One electron on the bare nuclei of trichlorosilane

The 5 nuclei of HCl₃Si are fixed by this idealized Z-matrix, in bohr and degrees:
Cl1
Si2 Cl1 3.85
Cl3 Si2 3.85 Cl1 107.2
Cl4 Si2 3.85 Cl1 107.2 Cl3 −115
H5 Si2 2.81 Cl1 111.7 Cl3 123
One nonrelativistic electron in ℝ³ has H = −½Δ − Σ Zᵢ/rᵢ in atomic units. We enclose the deepest levels of this ion, HCl₃Si⁶⁵⁺.

Bounds are rounded outwards (lower ones down, upper ones up). Percentages come from the printed numbers.

Near a nucleus Z, the other 4 attract by Φ + U₁ + U₂ + …, where the multipole Uₗ has the angular mean square (Mₗrˡ)²/(2l+1), so M₁ is the field. Its 1s level should be near e = −Z²/2 − Φ. Distances are shown rounded, but all sums use them unrounded.
Cl1: Φ = 14/3.85 + 2×17/6.20 + 1/5.54 ≈ 9.303, so e ≈ −153.803. The fields, 0.94 from Si2, 0.44 from Cl3, 0.44 from Cl4 and 0.033 from H5, combine to M₁ = 1.71; M₂ = 0.323 and M₃ = 0.067.
Si2: Φ = 3×17/3.85 + 1/2.81 ≈ 13.603, so e ≈ −111.603. The fields, 1.1 from Cl1, 1.1 from Cl3, 1.1 from Cl4 and 0.13 from H5, combine to M₁ = 1.14; M₂ = 0.220 and M₃ = 0.187.
Cl3: Φ = 2×17/6.20 + 14/3.85 + 1/5.55 ≈ 9.300, so e ≈ −153.800. The fields, 0.94 from Si2, 0.44 from Cl1, 0.44 from Cl4 and 0.032 from H5, combine to M₁ = 1.71; M₂ = 0.323 and M₃ = 0.067.
Cl4: Φ = 2×17/6.20 + 14/3.85 + 1/5.53 ≈ 9.301, so e ≈ −153.801. The fields, 0.94 from Si2, 0.44 from Cl1, 0.44 from Cl3 and 0.033 from H5, combine to M₁ = 1.71; M₂ = 0.323 and M₃ = 0.067.

Cutting space into disjoint balls and their exterior, with Neumann conditions, lowers every level. For a nucleus alone in a ball of radius d, the slopes of hydrogen's regular s and p solutions at Zd give floors, in units of Z²: Cl (d = 0.9) has its first two levels above −0.501×289 and −0.126×289; Si (d = 0.9) has its first two levels above −0.501×196 and −0.129×196; H (d = 0.6) has no level under −2.557. In Cl1's ball the others attract by at most Σ Z/(distance − 0.9) ≈ 14/2.95 + 2×17/5.30 + 1/4.64, which rounds up to 11.4. The exterior's potential is harmonic, so it is lowest on some ball's surface. For each ball, here are that attraction, the floors under its first two levels, and the floor under the potential on its surface.
ball | others | first | second | surface
Cl1, Cl3, Cl4 | 11.4 | −156.2 | −47.9 | −30.3
Si2 | 17.9 | −116.1 | −43.2 | −33.5
H5 | 16.7 | −19.3 | – | −18.4
So at most 4 levels lie under ρ = −47.9, set by Cl1's second level, and the ground energy is at least −156.2, against −2178 for the united atom.

With that count, Temple's lower bound lies about σ²/(−47.9 − e) under the energy of a trial function with variance σ². A plain 1s has σ² ≈ M₁²/Z² + 9M₂²/2Z⁴ + 45M₃²/Z⁶. The factor 1 + Σ Uₗ(1/(lZ²) + r/((l+1)Z)), over l ≤ L, cancels those multipoles and gains about 9M₁²/4Z⁴ + 15M₂²/2Z⁶ + 525M₃²/8Z⁸.
Cl1: σ² ≈ 1.71²/289 + 0.323²/18560 + 0.067²/536390 ≈ 0.010, and with every remainder bounded it is at most 0.011, costing 0.011/106 = 0.00010. Polarizing gains 7.9×10⁻⁵ + 3.2×10⁻⁸ + 4.2×10⁻¹¹, and leaves σ² ≤ 6.3×10⁻⁶, 5.5×10⁻⁸, 4.5×10⁻⁸ for L = 1, 2, 3.
Si2: σ² ≈ 1.14²/196 + 0.220²/8537 + 0.187²/167323 ≈ 0.0066, and with every remainder bounded it is at most 0.0067, costing 0.0067/63.7 = 0.00011. Polarizing gains 7.6×10⁻⁵ + 4.8×10⁻⁸ + 1.6×10⁻⁹, and leaves σ² ≤ 5.4×10⁻⁶, 2.6×10⁻⁷, 4.3×10⁻⁸ for L = 1, 2, 3.
Cl3: σ² ≈ 1.71²/289 + 0.323²/18560 + 0.067²/536390 ≈ 0.010, and with every remainder bounded it is at most 0.011, costing 0.011/106 = 0.00010. Polarizing gains 7.9×10⁻⁵ + 3.2×10⁻⁸ + 4.2×10⁻¹¹, and leaves σ² ≤ 6.4×10⁻⁶, 5.4×10⁻⁸, 4.5×10⁻⁸ for L = 1, 2, 3.
Cl4: σ² ≈ 1.71²/289 + 0.323²/18560 + 0.067²/536390 ≈ 0.010, and with every remainder bounded it is at most 0.011, costing 0.011/106 = 0.00010. Polarizing gains 7.9×10⁻⁵ + 3.2×10⁻⁸ + 4.2×10⁻¹¹, and leaves σ² ≤ 6.4×10⁻⁶, 5.5×10⁻⁸, 4.5×10⁻⁸ for L = 1, 2, 3.

Lehmann's method treats the 4 functions together: if (H−λ)(H−ρ) is negative on the span of m of them, m levels lie between λ and ρ. Terms between sites are bounded by Cauchy–Schwarz. This and Ritz's upper bounds take 0.3 s of interval arithmetic. The table has each level's enclosure without polarization, its widths before rounding as L grows, and the best enclosure.
level | near | L=0 | widths at L=1, 2, 3 | best | width/Φ
1 | Cl1 | [−153.802807, −153.802710] | 6×10⁻⁸, 5×10⁻¹⁰, 4×10⁻¹⁰ | [−153.802789379, −153.802789378] | 1×10⁻⁸%
2 | Cl4 | [−153.800710, −153.800613] | 6×10⁻⁸, 5×10⁻¹⁰, 4×10⁻¹⁰ | [−153.800692280, −153.800692279] | 1×10⁻⁸%
3 | Cl3 | [−153.799878, −153.799781] | 6×10⁻⁸, 5×10⁻¹⁰, 4×10⁻¹⁰ | [−153.799860145, −153.799860143] | 2×10⁻⁸%
4 | Si2 | [−111.60273, −111.60262] | 8×10⁻⁸, 4×10⁻⁹, 6×10⁻¹⁰ | [−111.602701362, −111.602701360] | 1×10⁻⁸%

Only the rounding of the Z-matrix makes Φ differ within {Cl1, Cl3, Cl4}, which symmetry would make equivalent. To more digits Cl4's e is in [−153.8006138, −153.8006137], so level 2 lies between 7.84×10⁻⁵ and 7.86×10⁻⁵ below it. The balls' −156.2 was 1.6% too low.